Consistent marginals for a spin-½ Heisenberg strip with four sites and one triangle per cell

Each cell n ∈ ℤ has spins aₙ, bₙ, cₙ and dₙ of length ½ (ħ = 1), and

H = Σₙ [aₙ·bₙ + aₙ·cₙ + bₙ·cₙ + cₙ·dₙ − 0.75 dₙ·dₙ₊₁].

Bound the ground-state energy per cell, e, by requiring a cluster's density matrix to look translation invariant.

Gaps and percentages come from the printed, rounded numbers.

On the consecutive sites b₁, c₁, d₁, a₂, b₂, c₂, d₂ (written b₁…d₂), sharing each term equally among its copies gives

K = a₂·b₂ + a₂·c₂ + (1/2) (b₁·c₁ + b₂·c₂ + c₁·d₁ + c₂·d₂) − (3/4) d₁·d₂,

whose translates add up to H. The sectors of K begin at −1.7771 for total spin ½ (14 multiplets), −1.480 for 3/2 (14), −0.758 for 5/2 (6) and 0.8125 for 7/2 (1). So e ≥ −1.778 (bounds are verified and rounded outwards). Averaged over translations, the true state has the same reduced density matrix (marginal) on b₁c₁d₁ and b₂c₂d₂, and minimizing ⟨K⟩ under that condition raises the bound to −1.573. To see what matters, each row below requires one more operator to have the same mean on all its copies in the cluster. Each was picked for its gain and simplicity, from up to 13 tried at that step.

operator | copies' means in the previous optimal density matrix | e ≥ | part of the full gain so far
bₙ·cₙ | −0.55, 0.19 | −1.573 | 100%

The multipliers of these conditions add terms that cancel between translates. Rounded, they give the certificate

K′ = a₂·b₂ + a₂·c₂ + b₂·c₂ + 0.5 c₁·d₁ + 0.5 c₂·d₂ − 0.75 d₁·d₂.

The cluster also holds b₁, which this operator leaves free but the sectors count. The sectors of K′ begin at −(13 + 2√37)/16 ≈ −1.573 for total spin ½, −1.306 for 3/2, −0.889 for 5/2 and 0.8125 for 7/2. So e ≥ −1.573.

Matrix-product states of bond dimension χ give e ≤ −1.49999 (χ = 2), −1.517 (χ = 4) and −1.5432 (χ = 8 to 32). The best product state found has −0.8125, so the correlation energy is about 0.7307. The table's three lower bounds impose no condition, equal means for the terms of H, and equal marginals. The gap from the third to −1.5432 is given relative to the correlation energy.

best cluster tried of each length | states | no condition | terms of H | marginals | gap | time
d₁…d₂ | 32 | −1.573 | −1.573 | −1.573 | 4.1% | 0.03 s
c₁…d₂ | 64 | −1.573 | −1.573 | −1.573 | 4.1% | 0.04 s
b₁…d₂ | 128 | −1.778 | −1.573 | −1.573 | 4.1% | 0.05 s
a₁…d₂ | 256 | −1.573 | −1.573 | −1.573 | 4.1% | 0.07 s
c₁…c₃ | 512 | −1.573 | −1.573 | −1.5492 | 0.82% | 0.05 s
b₁…c₃ | 1024 | −1.687 | −1.573 | −1.5492 | 0.82% | 0.2 s
a₁…c₃ | 2048 | −1.573 | −1.573 | −1.5492 | 0.82% | 0.7 s
a₁…d₃ | 4096 | −1.560 | −1.5492 | −1.5492 | 0.82% | 4 s

Hence −1.5492 ≤ e ≤ −1.5432. The lower bound comes from the marginals on c₁…c₃, by a separate certificate that is not printed. On a₁…d₃, operators outside H add nothing to the digits of −1.5492.

uncertified mean | optimum on 7 spins | on 12 | trial state
aₙ·bₙ | −0.750 | −0.750 | −0.750
aₙ·cₙ | 0.000 | 0.000 | 0.000
bₙ·cₙ | 0.000 | 0.000 | 0.000
cₙ·dₙ | −0.702 | −0.707 | −0.715
dₙ·dₙ₊₁ | 0.161 | 0.123 | 0.104

The optimum has entropy 1.00 bits on b₁…d₂ but 1.35 on b₁c₁d₁, a drop that no translation-invariant state can have. On a₁…d₃ the drop is 0.32 bits.

With coefficient g on O = dₙ·dₙ₊₁, equal marginals within a₁…c₃ and freshly optimized trial states with χ ≤ 16 give:

g | e ≥ | e ≤ | product state | gap | ⟨O⟩ at the optimum | in the trial state
−0.375 | −1.51294 | −1.51195 | −0.71875 | 0.12% | 0.068 | 0.061
−0.75 | −1.5492 | −1.5432 | −0.8125 | 0.82% | 0.123 | 0.104
−1.125 | −1.603 | −1.588 | −0.906 | 2.2% | 0.161 | 0.135
−1.5 | −1.669 | −1.643 | −1.000 | 4.0% | 0.187 | 0.158
−2.25 | −1.821 | −1.775 | −1.187 | 7.8% | 0.215 | 0.189